Relaxation rate of a facilitated spin chain

In equilibrium the sites of an infinite chain independently hold 0 or 1, with probabilities 1/4 and 3/4. Site i is redrawn at rate 1 if at least one of the sets {i − 2, i − 1}, {i − 1, i + 2} and {i + 1, i + 2} holds only 1's, and is frozen otherwise. Bound the generator's gap Δ.

All bounds are rounded outwards (lower ones down, upper ones up). The percentage width comes from the printed bounds.

Minus the generator is H = Σhᵢ, where hᵢ = g(1 − average over site i), and the rate g depends on the context, which is written with a dot for that site. A site with 11 on its right is always mobile, so that string can spread to free any site, and only constants are invariant.

On 2 free sites (in parentheses) between fixed ones, the nonzero blocks of H are
00(00,01,10,11)11 (and 5 more with this spectrum): [[3,−3,0,0], [−1,4,0,−3], [0,0,3,−3], [0,−1,−1,2]]/4, eigenvalues 0, 1/2, 1, 3/2
00(01,11)10 (and 5 more with this spectrum): [[3,−3], [−1,1]]/4, eigenvalues 0, 1
01(00,01,10,11)11 (and 1 more with this spectrum): [[6,−3,−3,0], [−1,4,0,−3], [−1,0,4,−3], [0,−1,−1,2]]/4, eigenvalues 0, 1 (×2), 2

On 3 free sites, the slowest blocks of H are
00(000,001,010,011,100,101,110,111)11 (and 2 more with this spectrum): [[3,−3,0,0,0,0,0,0], [−1,4,0,−3,0,0,0,0], [0,0,3,−3,0,0,0,0], [0,−1,−1,5,0,0,0,−3], [0,0,0,0,6,−3,−3,0], [0,0,0,0,−1,4,0,−3], [0,0,0,0,−1,0,4,−3], [0,0,0,−1,0,−1,−1,3]]/4, characteristic polynomial x(x − 1)²(256x⁵ − 1536x⁴ + 3392x³ − 3360x² + 1449x − 216), eigenvalues 0, 0.323, 0.566, 1 (×2), 1.23, …
11(000,001,010,011,100,101,110,111)00: [[3,0,0,0,−3,0,0,0], [0,3,0,0,0,−3,0,0], [0,0,3,0,0,0,−3,0], [0,0,0,3,0,0,0,−3], [−1,0,0,0,4,0,−3,0], [0,−1,0,0,0,4,0,−3], [0,0,−1,0,−1,0,5,−3], [0,0,0,−1,0,−1,−1,3]]/4, characteristic polynomial x(2x − 1)(x − 1)(2x − 3)(8x² − 12x + 3)(8x² − 20x + 9), eigenvalues 0, (3 − √3)/4, 1/2, (5 − √7)/4, 1, …

Upper bounds. A test function Σₓe^(ikx)uₓ gives Δ ≤ f/S, its Dirichlet form over its variance, per site. Below, [w] is 1 where the string w occurs and 0 elsewhere. For u = [000000] at k = 0, f sums probability × rate × |change|² over one direction of each move that contributes: 00000(1→0)11 27/65536 × 1/4 × 1; 11(1→0)00000 27/65536 × 1/4 × 1. S is the Fourier sum of the covariances at all distances, and both come from unrounded values. The best few distinct bounds from each length of string, with k the best multiple of π/2 or π/3 for each u:
u | mean | covariance at distance 0, 1, … | k | S | f | Δ ≤
[0] | 1/4 | 3/16 | 0 | 3/16 | 81/512 | 27/32
[00] | 1/16 | 15/256, 3/256 | 0 | 21/256 | 243/4096 | 81/112
[01] | 3/16 | 39/256, −9/256 | π | 57/256 | 837/4096 | 279/304
[000] | 1/64 | 63/4096, 15/4096, 3/4096 | 0 | 99/4096 | 27/2048 | 6/11
[010] | 3/64 | 183/4096, −9/4096, 27/4096 | π | 255/4096 | 189/4096 | 63/85
[0000] | 1/256 | 255/65536, 63/65536, 15/65536, 3/65536 | 0 | 417/65536 | 27/8192 | 72/139
[00000] | 1/1024 | 0.000976, 0.000243, 0.0000601, 0.0000143, … | 0 | 1695/1048576 | 27/32768 | 288/565
[000000] | 1/4096 | 0.000244, 0.0000610, 0.0000152, 3.76×10⁻⁶, … | 0 | 6813/16777216 | 27/131072 | 384/757
Optimizing u on 2, 3, 7, 9 sites (2, 4, 64, 256 parameters, 0.3 s) gives Δ ≤ 0.704, 0.500, 0.304, 0.274 at k = 0.

Lower bounds. Let εₘ be the least nonzero level of m consecutive terms with the worst fixed boundary. Terms more than 2 apart commute, so their products are ≥ 0, and ‖h‖ ≤ 1. Squaring the block and adding its translates, as Knabe did, then gives Δ ≥ (mεₘ − 2²)/(m − 2), which no length below makes positive. More flexibly, a semidefinite program makes Σᵢⱼhᵢhⱼ/(m − |i − j|) − γΣhᵢ/m + Y⊗1 − 1⊗Y ≥ 0 on the block, where Y acts on the excited states of m − 1 terms, within each class of strings that they connect. Over all translates Y cancels and only distant products are missing, so H² ≥ γH and Δ ≥ γ.
m | largest matrix | εₘ ≥ | that boundary | unknowns in Y | γ | seconds
3 | 8 | 0.3169 | 11…00 | 54 | fails (≈ −0.11) | 0.03
4 | 16 | 0.2316 | 11…00 | 295 | fails (≈ −0.0015) | 0.07
5 | 32 | 0.1925 | 11…00 | 1391 | 0.0847 | 1
6 | 64 | 0.1667 | 11…00 | 6235 | 0.0909 | 30
7 | 128 | 0.1511 | 11…00 | – | not run | 0.08
8 | 256 | 0.1398 | 11…00 | – | not run | 0.4

What mattered at m = 5. Each version of that inequality is limited by a worst block state (uncertified), whose products at distance 0, 1, … add up to about the best γ, in units of its energy. With Y = 0 it has 12, 13, 33, 19, 23% of its energy on successive terms, whereas Y forces equal shares.
version | % of its energy in the leading contexts | products by distance | γ
Y = 0 | 11·00: 51, 11·10: 39, 11·01: 6, 11·11: 3, the rest: 1 | 1.000, −0.419, −0.762, 0.040, 0.011 | none
no products beyond distance 2 | 11·10: 33, 00·11: 18, 01·11: 17, 01·01: 11, the rest: 21 | 1.000, −0.339, −0.682 | none
full | 11·00: 36, 11·10: 30, 00·11: 13, 11·01: 8, the rest: 13 | 1.0000, −0.4308, −0.5128, 0.0194, 0.0090 | 0.0847

So 0.0909 ≤ Δ ≤ 0.274, a width of 67% of the upper bound.